Classical Heisenberg spins on the bcc lattice, with J₁, J₂, J₃, J₅ and J₆

The infinite bcc lattice consists of the integer points (x, y, z) with all three coordinates even or all odd, with metric R² = x² + y² + z². Each site has a classical unit vector S in three dimensions, and H = Σ J Sᵢ·Sⱼ, counting each pair once, with couplings labelled by symmetry class.

class | R² | example | pairs per site
1 | 3 | (0,0,0) to (1,1,1) | 4
2 | 4 | (0,0,0) to (2,0,0) | 3
3 | 8 | (0,0,0) to (2,2,0) | 6
5 | 12 | (0,0,0) to (2,2,2) | 4
6 | 16 | (0,0,0) to (4,0,0) | 3

Bound the ground-state energy per site, E₀, for (J₁, J₂, J₃, J₅, J₆) = (−12, 5, 3, 4, −2), (12, 1, 5, 2, −1), (−12, 9, −1, 1, −1) and (10, 7, 5, 1, −1).

Decimal bounds are rounded outwards (lower ones down, upper ones up). The field that saturates the spins is rounded up, and gaps come from the printed bounds.

The Luttinger–Tisza method relaxes |S| = 1 on every site to ⟨|S|²⟩ = 1 on average. The energy is then a quadratic form in Fourier modes, so E₀ ≥ min λ(k), where λ is Λ = ½ Σ J e^(ik·r), summed over the separations r. Here k·r = ux + vy + wz.
Λ = 4J₁ cos u cos v cos w + J₂(cos 2u + cos 2v + cos 2w) + 2J₃(cos 2u cos 2v + cos 2u cos 2w + cos 2v cos 2w) + 4J₅ cos 2u cos 2v cos 2w + J₆(cos 4u + cos 4v + cos 4w)

Symmetric points of the zone give:
k₁ = (0°, 0°, 0°): 4J₁ + 3J₂ + 6J₃ + 4J₅ + 3J₆
k₂ = (180°, 0°, 0°): 3J₂ + 6J₃ + 4J₅ + 3J₆ − 4J₁
k₃ = (90°, 90°, 0°): 4J₅ + 3J₆ − J₂ − 2J₃
k₄ = (90°, 90°, 90°): 6J₃ + 3J₆ − 3J₂ − 4J₅

For (−12, 5, 3, 4, −2), in terms of each class's mean C = ⟨Sᵢ·Sⱼ⟩, the energy per site is E = −48C₁ + 15C₂ + 18C₃ + 16C₅ − 6C₆ ≥ −103. A squared sum of the spins a, b, c, … of a cluster is never negative, and averaging it over the cluster's symmetry images constrains these means. Brackets give the classes of its pairs. Elaborate squares can do better than simple ones, but are listed only where they match the best bound from λ.
On the 5-site cluster a (0,0,0), b (2,2,0), c (1,1,1), d (0,0,2), e (2,2,2) [ac, bc, cd, ce in class 1; ad, be in 2; ab, de in 3; ae, bd in 5], L₁ = ⟨|a + b − c + d + e|²⟩ = 5 − 8C₁ + 4C₂ + 4C₃ + 4C₅ ≥ 0.
On the centred tetrahedron a (0,0,0), b (2,2,0), c (1,1,1), d (2,0,2), e (0,2,2) [ac, bc, cd, ce in 1; ab, ad, ae, bd, be, de in 3], ⟨|a + b − 2c + d + e|²⟩ = 8 − 16C₁ + 12C₃, so L₂ = 2 − 4C₁ + 3C₃ ≥ 0.
On the sites of L₁, ⟨|a + b − 2c + d + e|²⟩ = 8 − 16C₁ + 4C₂ + 4C₃ + 4C₅, so L₃ = 2 − 4C₁ + C₂ + C₃ + C₅ ≥ 0.
On a (1,1,−1), b (−2,0,0), c (2,0,0), d (1,−1,1), e (0,2,2) [ac, cd in 1; ad in 3; ab, ae, bd, de in a further class 4, with R² = 11; be, ce in 5; bc in 6], ⟨|2c + e − a − b − d|²⟩ = 8 − 8C₁ + 2C₃ + 2C₅ − 4C₆, so L₄ = 4 − 4C₁ + C₃ + C₅ − 2C₆ ≥ 0. So E + 97/3 = (7/3)L₁ + (2/3)L₂ + (17/3)L₃ + L₄ + 4(1 − C₆) ≥ 0.
In floating point, λ = −5, 91, −1, −19 at the symmetric points. A numerical search suggests the line k = (q, 0, 0). Along it, with t = cos q, λ = −16t⁴ + 82t² − 48t − 23, which is least at t = 0.3036. The least found is −30.1506, at k = (72.3°, 0°, 0°). A grid of N steps along each reciprocal period misses at most B(2π/N)²/8, where B sums bounds on Λ's second derivatives in those phases. With B = 318, the grids N = 8, 64, 8192 (refined only where needed, in interval arithmetic) have the least λ = −24.9706, −30.1375, −30.1505, and so prove E₀ ≥ −49.5, −30.53, −30.1506, in 0.2 s.
Coplanar spins at azimuth k·r on the site at r, with k = (72.3°, 0°, 0°), all at polar angle 90° (as whenever none is given), have C = (0.304033, 0.394957, −0.210085, −0.815128, 0.776289) and E ≤ −30.1505. So −30.1506 ≤ E₀ ≤ −30.1505. Relative to the size of the upper bound, the gaps were 242% (bonds), 7.2% (squares) and 0.00033% (Luttinger–Tisza, all from the grid and rounding). The lower bound used only ⟨|S|²⟩ = 1, so it holds for every mode. The uniform mode has eigenvalue −5, so at magnetization M, E ≥ −30.1506 + 25.1506M², and a field h ≥ 50.31, which adds −hM, saturates the spins.

For (12, 1, 5, 2, −1), E = 48C₁ + 3C₂ + 30C₃ + 8C₅ − 3C₆ ≥ −92.
On the sites of L₂, ⟨|a + b + 2c + d + e|²⟩ = 8 + 16C₁ + 12C₃, so L₅ = 2 + 4C₁ + 3C₃ ≥ 0.
On the sites of L₁, L₆ = ⟨|a + b + c + d + e|²⟩ = 5 + 8C₁ + 4C₂ + 4C₃ + 4C₅ ≥ 0.
On the sites of L₂, L₇ = ⟨|a + b + c + d + e|²⟩ = 5 + 8C₁ + 12C₃ ≥ 0.
On (0,0,0), (1,1,1), (2,2,2) [ab, bc in 1; ac in 5], L₈ = ⟨|a + b + c|²⟩ = 3 + 4C₁ + 2C₅ ≥ 0.
On the sites of L₄, ⟨|a − b + 2c + d + e|²⟩ = 8 + 8C₁ + 2C₃ + 2C₅ − 4C₆, so L₉ = 4 + 4C₁ + C₃ + C₅ − 2C₆ ≥ 0. So E + 241/8 = 6L₅ + (3/4)L₆ + (5/8)L₇ + (7/4)L₈ + (3/2)L₉ ≥ 0.
Here λ = 86, −10, −6, 16 at the symmetric points. A numerical search suggests the line k = (q, 0, 0). Along it, with t = cos q, λ = −8t⁴ + 66t² + 48t − 20, which is least at t = −0.3766. The least found is −28.8771, at k = (112.1°, 0°, 0°). With B = 270, the grids N = 8, 64, 8192 have the least λ = −25.9706, −28.8749, −28.8771, and so prove E₀ ≥ −46.8, −29.21, −28.8772, in 0.2 s.
Coplanar spins with k = (112.1°, 0°, 0°) have C = (−0.376224, 0.427696, −0.144607, −0.716911, 0.675974) and E ≤ −28.8770. So −28.8772 ≤ E₀ ≤ −28.8770. The gaps were 219% (bonds), 4.3% (squares) and 0.00069% (Luttinger–Tisza, all from the grid and rounding).

For (−12, 9, −1, 1, −1), E = −48C₁ + 27C₂ − 6C₃ + 4C₅ − 3C₆ ≥ −88.
On the tetrahedron a (0,0,0), b (2,0,0), c (1,−1,1), d (1,1,1) [ac, ad, bc, bd in 1; ab, cd in 2], ⟨|c + d − a − b|²⟩ = 4 − 8C₁ + 4C₂, so L₁₀ = 1 − 2C₁ + C₂ ≥ 0. So E + 40 = 24L₁₀ + 3(1 + C₂) + 6(1 − C₃) + 4(1 + C₅) + 3(1 − C₆) ≥ 0.
Here λ = −26, 70, −6, −40 at the symmetric points. The least found is −40, at k₄.
Coplanar spins with k = (90°, 90°, 90°) have C = (0, −1, 1, −1, 1) and E = −40. So E₀ = −40. The gaps were 120% (bonds) and 0 (squares).

For (10, 7, 5, 1, −1), E = 40C₁ + 21C₂ + 30C₃ + 4C₅ − 3C₆ ≥ −98.
On the octahedron a (1,1,−1), b (0,0,0), c (2,0,0), d (0,2,0), e (2,2,0), f (1,1,1) [ab, ac, ad, ae, bf, cf, df, ef in 1; af, bc, bd, ce, de in 2; be, cd in 3], ⟨|a + b + c + d + e + f|²⟩ = 6 + 16C₁ + 10C₂ + 4C₃, so L₁₁ = 3 + 8C₁ + 5C₂ + 2C₃ ≥ 0.
On a (0,0,0), b (2,0,0), c (0,2,0), d (1,1,1), e (0,0,2), f (2,2,2) [ad, bd, cd, de, df in 1; ab, ac, ae in 2; bc, be, bf, ce, cf, ef in 3; af in 5], ⟨|a + b + c + d + e + f|²⟩ = 6 + 10C₁ + 6C₂ + 12C₃ + 2C₅, so L₁₂ = 3 + 5C₁ + 3C₂ + 6C₃ + C₅ ≥ 0. So E + 3046/133 = (8/7)L₅ + (36/133)L₉ + (261/133)L₁₁ + (496/133)L₁₂ + (327/133)(1 − C₆) ≥ 0.
Here λ = 92, 12, −16, 2 at the symmetric points. A numerical search suggests the line k = (q, 180° − q, 0). Along it, with t = cos 2q, λ = 10t² + 14t − 12, which is least at t = −7/10, where it is −169/10. The least found is −169/10, at k = (112.8°, 67.2°, 0°). With B = 270, the grids N = 8, 64, 8192 have the least λ = −16.8995, −16.8995, −169/10, and so prove E₀ ≥ −37.8, −17.23, −16.9001, in 0.7 s.
Coplanar spins with k = (112.8°, 67.2°, 0°) have C = (−0.150168, −0.133109, −0.303266, 0.489529, 0.319372) and E ≤ −16.8999. So −16.9001 ≤ E₀ ≤ −16.8999. The gaps were 480% (bonds), 36% (squares) and 0.0012% (Luttinger–Tisza, all from the grid and rounding).